Building the Kantorovich potential of four dipoles on 9 sites of a kagome lattice

A finite lattice model has four dipoles, at most one per site. Along two unit vectors at 60°, the sites are A (3,0), B (4,0), C (1,1), D (3,1), E (0,2), F (2,2), G (3,2), H (1,3), J (0,4):

      A B
   C   D
  E   F G
     H
    J

The dipolar pair energy 400/r³ is rounded to w = 400, 77, 50, 22, 15, 10, 9, 6 at squared distances r² = 1, 3, 4, 7, 9, 12, 13, 16. The mean occupations are ρ = A 0.75, B 0.55, C 0.3, D 0.3, E 0.65, F 0.4, G 0.2, H 0.2, J 0.65. A plan is a mixture of configurations (lists of occupied sites) with these means, and V is the least mean repulsion of any plan. No quantum state with these occupations has less.

The pair energies are
    B  C   D   E   F   G   H   J
A 400 77 400  22  77  50  22   9
B     22 400  10  50  77  15   6
C         50 400  77  22  50  22
D             22 400 400  50  15
E                 50  15  77  50
F                    400 400  50
G                         77  22
H                            400

Given any potential u on the sites, call a configuration's repulsion minus its sum of u its net energy. If c is the lowest of the 126 net energies, averaging gives V ≥ c + Σ u_i ρ_i. Start from the Hartree potential Σ_{j≠i} w_ij ρ_j, rounded: u = A 428, B 475, C 404, D 809, E 220, F 453, G 406, H 540, J 158. The lowest is BCDH, with c = 587 − 475 − 404 − 809 − 540 = −1641, so V ≥ −1641 + 1562.25 = −78.75.

If every lowest configuration has at most k dipoles in a set S, but ρ(S) > k, raising u on S by δ gains δ(ρ(S) − k), until a fuller configuration ties. Each step scans many sets for an S with a large gain. It lists the configurations that are lowest, then one that ties with them soonest and its present net energy.
1. S = ABEFJ has ρ = 3 but gets 1 from BCDH. BDEH has 2 there, at 574 − 475 − 809 − 220 − 540 = −1470, so δ = 171. Now u = (599, 646, 404, 809, 391, 624, 406, 540, 329), c = −1812, V ≥ 263.25.
2. S = AG has ρ = 0.95 but gets none from BCDH, BDEH. ADEH has 1 there, at 593 − 599 − 809 − 391 − 540 = −1746, so δ = 66. Now u = (665, 646, 404, 809, 391, 624, 472, 540, 329), c = −1812, V ≥ 325.95.
3. S = ABDGJ has ρ = 2.45 but gets 2 from ADEH, BCDH, BDEH. AEGJ has 3 there, at 168 − 665 − 391 − 472 − 329 = −1689, so δ = 123. Now u = (788, 769, 404, 932, 391, 624, 595, 540, 452), c = −2058, V ≥ 381.3.
4. S = ABCE has ρ = 2.25 but gets 2 from ADEH, AEGJ, BCDH, BDEH. ABEG has 3 there, at 574 − 788 − 769 − 391 − 595 = −1969, so δ = 89. Now u = (877, 858, 493, 932, 480, 624, 595, 540, 452), c = −2236, V ≥ 403.55.
5. S = CEFHJ has ρ = 2.2 but gets at most 2 from ABEG, ADEH, AEGJ, BCDH, BDEH. BCFJ has 3 there, at 227 − 858 − 493 − 624 − 452 = −2200, so δ = 36. Now u = (877, 858, 529, 932, 516, 660, 595, 576, 488), c = −2308, V ≥ 410.75.
6. S = ABDJ has ρ = 2.25 but gets 2 from ADEH, AEGJ, BCDH, BCFJ, BDEH. ADEJ has 3 there, at 518 − 877 − 932 − 516 − 488 = −2295, so δ = 13. Now u = (890, 871, 529, 945, 516, 660, 595, 576, 501), c = −2334, V ≥ 414.
7. S = ABCEHJ has ρ = 3.1 but gets 3 from ADEH, ADEJ, AEGJ, BCDH, BCFJ, BDEH. ABEH has 4 there, at 546 − 890 − 871 − 516 − 576 = −2307, so δ = 27. Now u = (917, 898, 556, 945, 543, 660, 595, 603, 528), c = −2415, V ≥ 416.7.
8. S = AC has ρ = 1.05 but gets at most 1 from ABEH, ADEH, ADEJ, AEGJ, BCDH, BCFJ, BDEH. ACGJ has 2 there, at 202 − 917 − 556 − 595 − 528 = −2394, so δ = 21. Now u = (938, 898, 577, 945, 543, 660, 595, 603, 528), c = −2436, V ≥ 417.75.
9. S = ABCDEFG has ρ = 3.15 but gets 3 from ABEH, ACGJ, ADEH, ADEJ, AEGJ, BCDH, BCFJ. ABEF has 4 there, at 609 − 938 − 898 − 543 − 660 = −2430, so δ = 6. Now u = (944, 904, 583, 951, 549, 666, 601, 603, 528), c = −2454, V ≥ 418.65.
10. S = ABDFGHJ has ρ = 3.05 but gets 3 from ABEF, ABEH, ACGJ, ADEH, ADEJ, AEGJ, BCDH, BCFJ. ABFJ has 4 there, at 592 − 944 − 904 − 666 − 528 = −2450, so δ = 4. Now u = (948, 908, 583, 955, 549, 670, 605, 607, 532), c = −2466, V ≥ 418.85.

The lowest configurations can now be mixed into ρ, and such a plan attains the bound:
probability | configuration | repulsion | sum of u
0.2 | ADEJ | 400 + 22 + 9 + 22 + 15 + 50 = 518 | 2984
0.2 | BCFJ | 22 + 50 + 6 + 77 + 22 + 50 = 227 | 2693
0.15 | ABEF | 400 + 22 + 77 + 10 + 50 + 50 = 609 | 3075
0.15 | AEGJ | 22 + 50 + 9 + 15 + 50 + 22 = 168 | 2634
0.1 | ABEH | 400 + 22 + 22 + 10 + 15 + 77 = 546 | 3012
0.05 | ABFJ | 400 + 77 + 9 + 50 + 6 + 50 = 592 | 3058
0.05 | ACGJ | 77 + 50 + 9 + 22 + 22 + 22 = 202 | 2668
0.05 | ADEH | 400 + 22 + 22 + 22 + 50 + 77 = 593 | 3059
0.05 | BCDH | 22 + 400 + 15 + 50 + 50 + 50 = 587 | 3053
Hence V = 0.2·518 + 0.2·227 + 0.15·609 + 0.15·168 + 0.1·546 + 0.05·592 + 0.05·202 + 0.05·593 + 0.05·587 = 418.85, which is 362.55 below the mean field, Σ_{i<j} w_ij ρ_i ρ_j ≈ 781.4. Relative to that 362.55, the gap was 137% initially, 26% after step 2, 2.2% after step 5, 0.30% after step 8 and 0.055% after step 9.

Other starting points would have given:
trial potential | u, rounded | lowest | V ≥ | gap
zero | 0, 0, 0, 0, 0, 0, 0, 0, 0 | AEGJ | 168 | 69%
the Fermi–Amaldi potential, 3/4 of Σ_{j≠i} w_ij ρ_j | 321, 357, 303, 607, 165, 340, 304, 405, 119 | BCGH | 66.5 | 97%
the potential of ρ less the one unit of charge nearest the site (its own first) | 328, 295, 141, 529, 96, 213, 118, 220, 71 | BCDH | 272.6 | 40%